Frustrating spins 1 on a sawtooth chain of 3 triangles

All 7 sites have spin s = 1. H = Σ J Sᵢ·Sⱼ over 9 bonds:
J = 1 on 1–3, 2–3, 5–6, 5–7
J = −1 on 3–4, 4–5
J = x on 1–2, 3–5, 6–7
As x rises from 0, bound the first point x* at which the ground state's total spin changes.

Bounds are rounded outwards (lower ones down, upper ones up), and the intercepts and slopes of the states' lines are rounded up. Percentages come from the printed bounds.

Write H = A + xB. For x ≤ 0, Lieb–Mattis applies to the sublattices {1,2,6,7} and {3,4,5}, of spins 4×1 = 4 and 3×1 = 3, so S = 1. Let E be the lowest energy with S = 1, and F that of the other 7 sectors. Certified diagonalization (<0.1 s) gives, at x = 0:
S | multiplets | energy ≥ | slope ⟨B⟩ ≤
0 | 36 | −7.385 | 2.289
1 | 91 | −7.690 | 2.632
2 | 105 | −7.175 | 2.605
3 | 84 | −6.336 | 2.527
4 | 49 | −4.876 | 2.779
The 3 sectors left out have energy ≥ −3.134.

Split B into solvable pieces:
  S₁·S₂ ≥ −1×(1 + 1) = −2; likewise S₆·S₇
  S₃·S₅ ≥ −1×(1 + 1) = −2
So B ≥ −2×2 − 2 = −6. By Weyl, F ≥ −7.385 − 6x while E's state at x = 0 gives E ≤ −7.689 + 2.632x, so x* ≥ 0.304/8.632 ≥ 0.0352.

E and F are concave, so they lie above their chords and below their states' lines ⟨A⟩ + x⟨B⟩. The spin holds while one of E's lines is under F's chords, and has changed once one of F's lines is under E's chords.
x = 2: E ≥ −12.001 with line 0.001 − 5.999x, and F ≥ −11.001 (S = 2) with line −0.999 − 4.999x.
  −7.689 + 2.632x minus F's chord is −0.304 at 0 and 8.576 at 2, so x* ≥ 2×0.304/8.88 ≥ 0.068.
x = 1: E ≥ −7.14 with line −4.565 − 2.574x, and F ≥ −6.532 (S = 0) with line −3.224 − 3.306x.
  −7.689 + 2.632x minus F's chord is −0.304 at 0 and 1.475 at 1, so x* ≥ 1×0.304/1.779 ≥ 0.17.
x = 0.5: E ≥ −6.433 with line −7.616 + 2.369x, and F ≥ −6.324 (S = 0) with line −7.292 + 1.94x.
  [0, 0.5] is safe: at worst, at 0.5, −6.431 < −6.324.
  −7.616 + 2.369x minus F's chord is −0.1075 at 0.5 and 1.285 at 1, so x* ≥ 0.5 + 0.5×0.1075/1.3925 ≥ 0.53.
x = 0.8: E ≥ −6.655 with line −4.837 − 2.271x, and F ≥ −6.267 (S = 0) with line −6.26 − 0.006x.
  −7.616 + 2.369x minus F's chord is −0.1075 at 0.5 and 0.5462 at 0.8, so x* ≥ 0.5 + 0.3×0.1075/0.6537 ≥ 0.54.
x = 0.6: E ≥ −6.2309 with line −5.0488 − 1.97x, and F ≥ −6.2893 (S = 0) with line −6.4265 + 0.229x.
  −7.616 + 2.369x minus F's chord is −0.1075 at 0.5 and 0.0947 at 0.6, so x* ≥ 0.5 + 0.1×0.1075/0.2022 ≥ 0.553.
  −6.4265 + 0.229x minus E's chord is 0.121 at 0.5 and −0.0582 at 0.6, so x* ≤ 0.5 + 0.1×0.121/0.1792 ≤ 0.568.
x = 0.56: E ≥ −6.292 with line −7.5933 + 2.3241x, and F ≥ −6.2993 (S = 0) with line −6.4504 + 0.2701x.
  −7.5933 + 2.3241x minus F's chord is −0.10725 at 0.5 and 0.007496 at 0.56, so x* ≥ 0.5 + 0.06×0.10725/0.114746 ≥ 0.5560.
  −6.4504 + 0.2701x minus E's chord is 0.11765 at 0.5 and −0.007144 at 0.56, so x* ≤ 0.5 + 0.06×0.11765/0.124794 ≤ 0.5566.

So 0.5560 ≤ x* ≤ 0.5566. The width is 0.11% of the lower end, and Weyl's bound reached 6.3% of that end. To first order in x, S = 0 would cross at (−7.385 + 7.69)/(2.632 − 2.289) ≈ 0.889. Classical spins start to cant near 0.500. Further diagonalization finds a ground state with S = 0 at x = 0.558; S = 1 at x = 1, 1.5, 2, 3, 5 and 10.